A trapped particle with a non-parabolic dispersion

(a) A particle on the line has the energy K + 9x², with ħ = 1 and K = 81p⁶, where p is its momentum. Enclose its lowest level, written 9E₀.
(b) Enclose its lowest level among odd states, written 9E₀. The rest is as in (a).

Bounds are rounded outwards (lower ones down, upper ones up). Gaps and percentages come from the rounded numbers as printed.

(a) In momentum space the trap acts as the kinetic energy and K as the potential. Renaming p as x and dividing by 9 gives H = −d²/dx² + V. Here V = 9x⁶. The ground state has no node, so work among even states. By symmetry all formulas are written for x > 0.

For real W(x), integrating ‖ψ′ + Wψ‖² by parts gives H = A†A + U, with A = d/dx + W and U = V + W′ − W² (W(0) = 0 leaves no boundary term). As A†A ≥ 0, E₀ ≥ inf U, and a number lies under U if the difference can be written with no negative term.

With W = ax, U = 9x⁶ − a²x² + a, and inf U is largest near a = 1.61. For W = 2x,
  W′ = 2 and W² = 4x²
  U = 9x⁶ − 4x² + 2
  U − 19/20 = 9x⁶ − 4x² + 21/20 = (x² − 1/3)²(9x² + 1) + 5(x² − 13/30)² ≥ 0
so E₀ ≥ 19/20 = 0.95.

With W = bx³ + ax, U = (9 − b²)x⁶ − 2abx⁴ + (3b − a²)x² + a, and inf U is largest near a = 1.86 and b = 1.73. For W = 9x³/5 + 37x/20,
  W′ = 27x²/5 + 37/20 and W² = 81x⁶/25 + 333x⁴/50 + 1369x²/400
  U = 144x⁶/25 − 333x⁴/50 + 791x²/400 + 37/20
  U − 37/20 = 144x⁶/25 − 333x⁴/50 + 791x²/400 = (144/25)x²(x² − 37/64)² + 67x²/1280 ≥ 0
so E₀ ≥ 37/20 = 1.85.

Upper bound. The mean energy of any trial state is at least E₀. The state ψ = e^(−ax²/2) has ⟨xⁿ⁺²⟩/⟨xⁿ⟩ = (n + 1)/(2a), and kinetic energy a/2. So ⟨H⟩ = a/2 + 135/(8a³), which has a minimum near a = 3.17, and a = 3 gives E₀ ≤ 3/2 + 5/8 = 17/8 = 2.125.

A more flexible state does better. Take ψ = (1 + 5x²/3)φ with φ = e^(−5x²/2), so that ψ′/φ = −25x³/3 − 5x/3. Averaging over the normalized φ², ⟨xⁿ⁺²⟩/⟨xⁿ⟩ = (n + 1)/10, so ⟨x²⟩ = 1/10, ⟨x⁴⟩ = 3/100, ⟨x⁶⟩ = 3/200, ⟨x⁸⟩ = 21/2000 and ⟨x¹⁰⟩ = 189/20000. Then
  norm = ⟨25x⁴/9 + 10x²/3 + 1⟩ = 1/12 + 1/3 + 1 = 17/12
  kinetic = ⟨625x⁶/9 + 250x⁴/9 + 25x²/9⟩ = 25/24 + 5/6 + 5/18 = 155/72
  potential = ⟨25x¹⁰ + 30x⁸ + 9x⁶⟩ = 189/800 + 63/200 + 27/200 = 549/800
and E₀ ≤ (155/72 + 549/800)/(17/12) = 20441/10200 < 2.005.

So 1.850 ≤ E₀ ≤ 2.005, a gap of 7.8% of the zero-point energy. Numerically (uncertified) E₀ ≈ 1.9829. On the same scale the lower bounds 0.950 and 1.850 miss it by 52% and 6.7%, and the upper bounds 2.125 and 2.005 by 7.2% and 1.1%.

(b) Here V = 9x⁶. Writing ψ = xf(|x|) makes f a radial function in 3 dimensions, with ∇²f = f″ + 2f′/x and weight x². Below, x stands for |x|.

For real W(x), integrating ‖f′ + Wf‖² by parts gives H = A†A + U, with A = d/dx + W and U = V + div W − W², where div W = W′ + 2W/x (it is enough to treat f that vanish near x = 0).

With W = ax, U = 9x⁶ − a²x² + 3a, and inf U is largest near a = 2.79. For W = 3x,
  div W = 9 and W² = 9x²
  U = 9x⁶ − 9x² + 9
  U − 11/2 = 9x⁶ − 9x² + 7/2 = 9x²(x² − 3/5)² + (54/5)(x² − 17/30)² + 4/125 ≥ 0
so E₀ ≥ 11/2 = 5.5.

With W = bx³ + ax, U = (9 − b²)x⁶ − 2abx⁴ + (5b − a²)x² + 3a, and inf U is largest near a = 2.40 and b = 1.73. For W = 9x³/5 + 12x/5,
  div W = 9x² + 36/5 and W² = 81x⁶/25 + 216x⁴/25 + 144x²/25
  U = 144x⁶/25 − 216x⁴/25 + 81x²/25 + 36/5
  U − 36/5 = 144x⁶/25 − 216x⁴/25 + 81x²/25 = (144/25)x²(x² − 3/4)² ≥ 0
so E₀ ≥ 36/5 = 7.2.

Upper bound. The state f = e^(−ax²/2) has ⟨xⁿ⁺²⟩/⟨xⁿ⟩ = (n + 3)/(2a), and kinetic energy 3a/2. So ⟨H⟩ = 3a/2 + 945/(8a³), which has a minimum near a = 3.92, and a = 4 gives E₀ ≤ 6 + 945/512 = 4017/512 < 7.85.

A more flexible state does better. Take f = (1 + 3x²)φ with φ = e^(−3x²), so that f′/φ = −18x³. Averaging over the normalized φ², ⟨xⁿ⁺²⟩/⟨xⁿ⟩ = (n + 3)/12, so ⟨x²⟩ = 1/4, ⟨x⁴⟩ = 5/48, ⟨x⁶⟩ = 35/576, ⟨x⁸⟩ = 35/768 and ⟨x¹⁰⟩ = 385/9216. Then
  norm = ⟨9x⁴ + 6x² + 1⟩ = 15/16 + 3/2 + 1 = 55/16
  kinetic = ⟨324x⁶⟩ = 315/16
  potential = ⟨81x¹⁰ + 54x⁸ + 9x⁶⟩ = 3465/1024 + 315/128 + 35/64 = 6545/1024
and E₀ ≤ (315/16 + 6545/1024)/(55/16) = 5341/704 < 7.59.

So 7.20 ≤ E₀ ≤ 7.59, a gap of 5.2% of the height above the bottom of the well. Numerically (uncertified) E₀ ≈ 7.515. On the same scale the lower bounds 5.50 and 7.20 miss it by 27% and 4.2%, and the upper bounds 7.85 and 7.59 by 4.5% and 1.0%.